Bounds without integrals for a hindered plane rotor

(a) A plane rotor has H = −d²/dθ² + V with V = 9 cos 2θ − (1/2) cos 4θ, on 2π-periodic functions and in units of its rotational constant. E₀ is its lowest energy. Enclose E₀ between the extremes of local energies.
(b) As in (a), with V = 9 cos 2θ − 2 cos 4θ.
(c) As in (a), with V = 9 cos 2θ − 4 cos 4θ.

Bounds are rounded outwards (lower ones down, upper ones up). Gaps and percentages come from the rounded numbers as printed.

(a) The ground state has no node, so work among states even in θ. With c = cos θ ∈ [−1, 1], V = −4c⁴ + 22c² − 19/2.

The positive function φ = exp(−∫W dθ) has the local energy U = Hφ/φ = V + W′ − W². Barta's inequality gives E₀ ≥ inf U. If φ has finite energy, its energy is an average of U, so E₀ ≤ sup U too.

With W = ac sin θ, U = (a² − 4)c⁴ + (−a² + 2a + 22)c² − a − 19/2, and inf U is largest near a = −4.07. For W = −4c sin θ,
  W′ = 4 − 8c² and W² = 16c² − 16c⁴
  U = 12c⁴ − 2c² − 11/2
  U + 67/12 = 12c⁴ − 2c² + 1/12 = 12(c² − 1/12)² ≥ 0
so E₀ ≥ −67/12 > −5.59.

With W = (bc³ + ac) sin θ, U = b²c⁸ + (2ab − b²)c⁶ + (a² − 2ab + 4b − 4)c⁴ + (−a² + 2a − 3b + 22)c² − a − 19/2, and inf U is largest near a = −4.19 and b = −1.65. For W = (−3c³/2 − 21c/5) sin θ,
  W′ = −6c⁴ − 39c²/10 + 21/5 and W² = −9c⁸/4 − 207c⁶/20 − 126c⁴/25 + 441c²/25
  U = 9c⁸/4 + 207c⁶/20 − 124c⁴/25 + 23c²/50 − 53/10
  U + 267/50 = (c² − 1/4)²(9c⁴/4 + 459c²/40 + 1019/1600) + 49c²/800 + 1/5120 ≥ 0
so E₀ ≥ −267/50 = −5.34.

The same form can make sup U small instead. For W = (−8c³ − 5c) sin θ,
  W′ = −32c⁴ + 14c² + 5 and W² = −64c⁸ − 16c⁶ + 55c⁴ + 25c²
  U = 64c⁸ + 16c⁶ − 91c⁴ + 11c² − 9/2
  −33/8 − U = −64c⁸ − 16c⁶ + 91c⁴ − 11c² + 3/8 = (c² − 1/16)²[(1 − c²)(64c² + 88) + 1/4] + c²/8 + 31/1024 ≥ 0
so E₀ ≤ −33/8 < −4.12. Here φ is smooth and bounded.

So −5.34 ≤ E₀ ≤ −4.12, a gap of 28% of the zero-point energy (4.29). Numerically (uncertified) E₀ ≈ −5.212. On the same scale the lower bounds −5.59 and −5.34 miss it by 8.8% and 3.0%, and the upper by 25%.

(b) With c = cos θ ∈ [−1, 1], V = −16c⁴ + 34c² − 11.

With W = ac sin θ, U = (a² − 16)c⁴ + (−a² + 2a + 34)c² − a − 11, and inf U is largest near a = −5.06. For W = −5c sin θ,
  W′ = 5 − 10c² and W² = 25c² − 25c⁴
  U = 9c⁴ − c² − 6
  U + 217/36 = 9c⁴ − c² + 1/36 = 9(c² − 1/18)² ≥ 0
so E₀ ≥ −217/36 > −6.03.

The same form can make sup U small instead. For W = −9c sin θ,
  W′ = 9 − 18c² and W² = 81c² − 81c⁴
  U = 65c⁴ − 65c² − 2
  −2 − U = 65c² − 65c⁴ = 65c²(1 − c²) ≥ 0
so E₀ ≤ −2. Here φ is smooth and bounded.

With W = (bc³ + ac) sin θ, U = b²c⁸ + (2ab − b²)c⁶ + (a² − 2ab + 4b − 16)c⁴ + (−a² + 2a − 3b + 34)c² − a − 11, and inf U is largest near a = −5.13 and b = −1.09. For W = (−9c³/8 − 41c/8) sin θ,
  W′ = −9c⁴/2 − 55c²/8 + 41/8 and W² = −81c⁸/64 − 657c⁶/64 − 943c⁴/64 + 1681c²/64
  U = 81c⁸/64 + 657c⁶/64 − 369c⁴/64 + 55c²/64 − 47/8
  U + 47/8 = 81c⁸/64 + 657c⁶/64 − 369c⁴/64 + 55c²/64 = c²(c² − 1/3)²(81c²/64 + 423/64) + (9/2)c²(c² − 1/6)² ≥ 0
so E₀ ≥ −47/8 > −5.88.

The same form can make sup U small instead. For W = (−13c³/2 − 11c/2) sin θ,
  W′ = −26c⁴ + 17c²/2 + 11/2 and W² = −169c⁸/4 − 117c⁶/4 + 165c⁴/4 + 121c²/4
  U = 169c⁸/4 + 117c⁶/4 − 333c⁴/4 + 49c²/4 − 11/2
  −5 − U = (1 − c²)[(2209/32)(c² − 4/47)² + 169c⁶/4 + 79c⁴/32] ≥ 0
so E₀ ≤ −5. Here φ is smooth and bounded.

So −5.88 ≤ E₀ ≤ −5.00, a gap of 17% of the zero-point energy (5.19). Numerically (uncertified) E₀ ≈ −5.808. On the same scale the lower bounds −6.03 and −5.88 miss it by 4.3% and 1.4%, and the upper bounds −2.00 and −5.00 by 73% and 16%.

(c) With c = cos θ ∈ [−1, 1], V = −32c⁴ + 50c² − 13.

With W = ac sin θ, U = (a² − 32)c⁴ + (−a² + 2a + 50)c² − a − 13, and inf U is largest near a = −6.21. For W = −(25c/4) sin θ,
  W′ = 25/4 − 25c²/2 and W² = 625c²/16 − 625c⁴/16
  U = 113c⁴/16 − 25c²/16 − 27/4
  U + 1753/256 = 113c⁴/16 − 25c²/16 + 25/256 = (25/4)(c² − 1/8)² + 13c⁴/16 ≥ 0
so E₀ ≥ −1753/256 > −6.85.

The same form can make sup U small instead. For W = −9c sin θ,
  W′ = 9 − 18c² and W² = 81c² − 81c⁴
  U = 49c⁴ − 49c² − 4
  −4 − U = 49c² − 49c⁴ = 49c²(1 − c²) ≥ 0
so E₀ ≤ −4. Here φ is smooth and bounded.

With W = (bc³ + ac) sin θ, U = b²c⁸ + (2ab − b²)c⁶ + (a² − 2ab + 4b − 32)c⁴ + (−a² + 2a − 3b + 50)c² − a − 13, and inf U is largest near a = −6.25 and b = −0.620. For W = (−7c³/12 − 25c/4) sin θ,
  W′ = −7c⁴/3 − 43c²/4 + 25/4 and W² = −49c⁸/144 − 1001c⁶/144 − 1525c⁴/48 + 625c²/16
  U = 49c⁸/144 + 1001c⁶/144 − 41c⁴/16 + 3c²/16 − 27/4
  U + 16899/2500 = (c² − 1/5)²(49c⁴/144 + 567c²/80 + 6/25) + 17c⁴/900 ≥ 0
so E₀ ≥ −16899/2500 > −6.76.

The same form can make sup U small instead. For W = (−5c³ − 20c/3) sin θ,
  W′ = −20c⁴ + 5c²/3 + 20/3 and W² = −25c⁸ − 125c⁶/3 + 200c⁴/9 + 400c²/9
  U = 25c⁸ + 125c⁶/3 − 668c⁴/9 + 65c²/9 − 19/3
  −49/8 − U = (c² − 1/20)²[(1 − c²)(25c² + 415/6) + 65/144] + (1/4)(c² − 3/10)² + 679/57600 ≥ 0
so E₀ ≤ −49/8 < −6.12. Here φ is smooth and bounded.

So −6.76 ≤ E₀ ≤ −6.12, a gap of 10% of the zero-point energy (6.28). Numerically (uncertified) E₀ ≈ −6.725. On the same scale the lower bounds −6.85 and −6.76 miss it by 2.0% and 0.56%, and the upper bounds −4.00 and −6.12 by 43% and 9.6%.